Testing a bound from the variance for a linear rotor in an axial field

(a) A linear rotor has H = L² + V with V = −(1/4) cos θ + (1/2) cos³θ, in units of its rotational constant. E₀ is its lowest energy with L_z = 1. Writing ψ = f(θ) sin θ e^(iϕ) turns H into −∇² + V on f, where ∇²f = f″ + 3f′ cot θ, with weight sin³θ, and V gains the constant 2. With c = cos θ ∈ [−1, 1] and the constant 2 included, V = c³/2 − c/4 + 2. The state f = 1 + 2c has mean energy η and variance σ². Let C = η − σ²/4, which is Temple's formula with the free problem's first spacing. Prove or refute the claim E₀ ≥ C.
(b) A linear rotor has H = L² + V with V = −(1/4) cos θ + 4 cos³θ, in units of its rotational constant. With c = cos θ ∈ [−1, 1] and the constant 2 included, V = 4c³ − c/4 + 2. Let C = η − σ. The rest is as in (a).

Bounds are rounded outwards (lower ones down, upper ones up), energy variances are rounded up, and in the proof C is rounded towards E₀. Gaps and percentages come from the rounded numbers as printed.

(a) For f = 1 + 2c, (H − 4)f = c⁴ + c³/2 − c²/2 + 15c/4 − 2. Averaging over the normalized measure, ⟨cⁿ⁺²⟩/⟨cⁿ⟩ = (n + 1)/(n + 5) and odd moments vanish, so ⟨c²⟩ = 1/5, ⟨c⁴⟩ = 3/35, ⟨c⁶⟩ = 1/21 and ⟨c⁸⟩ = 1/33. Then
  ‖f‖² = ⟨4c² + 4c + 1⟩ = 4/5 + 1 = 9/5
  (f, (H − 4)f) = ⟨2c⁵ + 2c⁴ − c³/2 + 7c² − c/4 − 2⟩ = 6/35 + 7/5 − 2 = −3/7
  ‖(H − 4)f‖² = ⟨c⁸ + c⁷ − 3c⁶/4 + 7c⁵ − 23c³/4 + 257c²/16 − 15c + 4⟩ = 1/33 − 1/28 + 257/80 + 4 = 133187/18480
so η = 4 + (−3/7)/(9/5) = 79/21 and σ² = (133187/18480)/(9/5) − (5/21)² < 3.95. Exactly, σ² = 919109/232848, so C = 79/21 − (919109/232848)/4 > 2.77509. Temple's inequality would need a proof that the rest of the spectrum in this sector lies above 79/21 + 4 = 163/21.

Take f = 1 + c/6, so that f′ = −(1/6) sin θ. Averaging over the normalized measure, ⟨cⁿ⁺²⟩/⟨cⁿ⟩ = (n + 1)/(n + 5) and odd moments vanish, so ⟨c²⟩ = 1/5 and ⟨c⁴⟩ = 3/35. Then
  norm = ⟨c²/36 + c/3 + 1⟩ = 1/180 + 1 = 181/180
  kinetic = ⟨−c²/36 + 1/36⟩ = −1/180 + 1/36 = 1/45
  potential = ⟨c⁵/72 + c⁴/6 + 71c³/144 − c²/36 + 5c/12 + 2⟩ = 1/70 − 1/180 + 2 = 2531/1260
and E₀ ≤ (1/45 + 2531/1260)/(181/180) = 2559/1267 < 2.01974. That is less than C, so the claim is false.

A valid lower bound. For real W(θ), integrating ‖f′ + Wf‖² by parts gives H = A†A + U, with A = d/dθ + W and U = V + div W − W², where div W = W′ + 3W cot θ. As A†A ≥ 0, E₀ ≥ inf U, and a number lies under U if the difference can be written with no negative term. With W = (bc² + a) sin θ, U = b²c⁶ + (2ab − b²)c⁴ + (6b + 1/2)c³ + (a² − 2ab)c² + (4a − 2b − 1/4)c + 2 − a², and inf U is largest near a = 0.0208 and b = −0.0833. For W = (1/48 − c²/12) sin θ,
  div W = c/4 − c³/2 and W² = −c⁶/144 + c⁴/96 − c²/256 + 1/2304
  U = c⁶/144 − c⁴/96 + c²/256 + 4607/2304
  U − 4607/2304 = c⁶/144 − c⁴/96 + c²/256 = (1/144)c²(c² − 3/4)² ≥ 0
so E₀ ≥ 4607/2304 > 1.99956.

So 1.99956 ≤ E₀ ≤ 2.01974, a gap of 0.90% of the height above the bottom of the well (2.25). Numerically (uncertified) E₀ ≈ 1.999785. On the same scale the lower bound misses it by 0.010%, and the upper by 0.89%. C ≈ 2.775093 lies above the numerical E₀ by 34% of that scale. The next level in this sector is near 6.00, against η ≈ 3.76.

(b) For f = 1 + 2c, (H − 4)f = 8c⁴ + 4c³ − c²/2 + 15c/4 − 2. Averaging over the normalized measure, ⟨cⁿ⁺²⟩/⟨cⁿ⟩ = (n + 1)/(n + 5) and odd moments vanish, so ⟨c²⟩ = 1/5, ⟨c⁴⟩ = 3/35, ⟨c⁶⟩ = 1/21 and ⟨c⁸⟩ = 1/33. Then
  ‖f‖² = ⟨4c² + 4c + 1⟩ = 4/5 + 1 = 9/5
  (f, (H − 4)f) = ⟨16c⁵ + 16c⁴ + 3c³ + 7c² − c/4 − 2⟩ = 48/35 + 7/5 − 2 = 27/35
  ‖(H − 4)f‖² = ⟨64c⁸ + 64c⁷ + 8c⁶ + 56c⁵ − 7c⁴/4 − 79c³/4 + 257c²/16 − 15c + 4⟩ = 64/33 + 8/21 − 3/20 + 257/80 + 4 = 34679/3696
so η = 4 + (27/35)/(9/5) = 31/7 and σ² = (34679/3696)/(9/5) − (3/7)² < 5.03. Exactly, σ² = 1170997/232848, so C = 31/7 − √(1170997/232848) > 2.186. Some point of the spectrum lies within σ of η, but it need not be the lowest.

Take f = 1 − c/2, so that f′ = (1/2) sin θ. Averaging over the normalized measure, ⟨cⁿ⁺²⟩/⟨cⁿ⟩ = (n + 1)/(n + 5) and odd moments vanish, so ⟨c²⟩ = 1/5 and ⟨c⁴⟩ = 3/35. Then
  norm = ⟨c²/4 − c + 1⟩ = 1/20 + 1 = 21/20
  kinetic = ⟨−c²/4 + 1/4⟩ = −1/20 + 1/4 = 1/5
  potential = ⟨c⁵ − 4c⁴ + 63c³/16 + 3c²/4 − 9c/4 + 2⟩ = −12/35 + 3/20 + 2 = 253/140
and E₀ ≤ (1/5 + 253/140)/(21/20) = 281/147 < 1.912. That is less than C, so the claim is false.

A valid lower bound. With W = ac² sin θ, U = a²c⁶ − a²c⁴ + (6a + 4)c³ − (2a + 1/4)c + 2, and inf U is largest near a = −0.968. For W = −(4c²/5) sin θ,
  div W = 8c/5 − 24c³/5 and W² = 16c⁴/25 − 16c⁶/25
  U = 16c⁶/25 − 16c⁴/25 − 4c³/5 + 27c/20 + 2
  U − 19/16 = (c + 3/4)²[(16/25)c²(c − 3/4)² + (1 − c)(21/25 − 2c/25) + 117/400] + (27c/160 + 1123/6400) ≥ 0
so E₀ ≥ 19/16 > 1.187.

So 1.187 ≤ E₀ ≤ 1.912, a gap of 13% of the height above the bottom of the well (5.63). Numerically (uncertified) E₀ ≈ 1.8812. On the same scale the lower bound misses it by 12%, and the upper by 0.55%. C ≈ 2.1860 lies above the numerical E₀ by 5.4% of that scale. The next level in this sector is near 5.88, against η ≈ 4.43.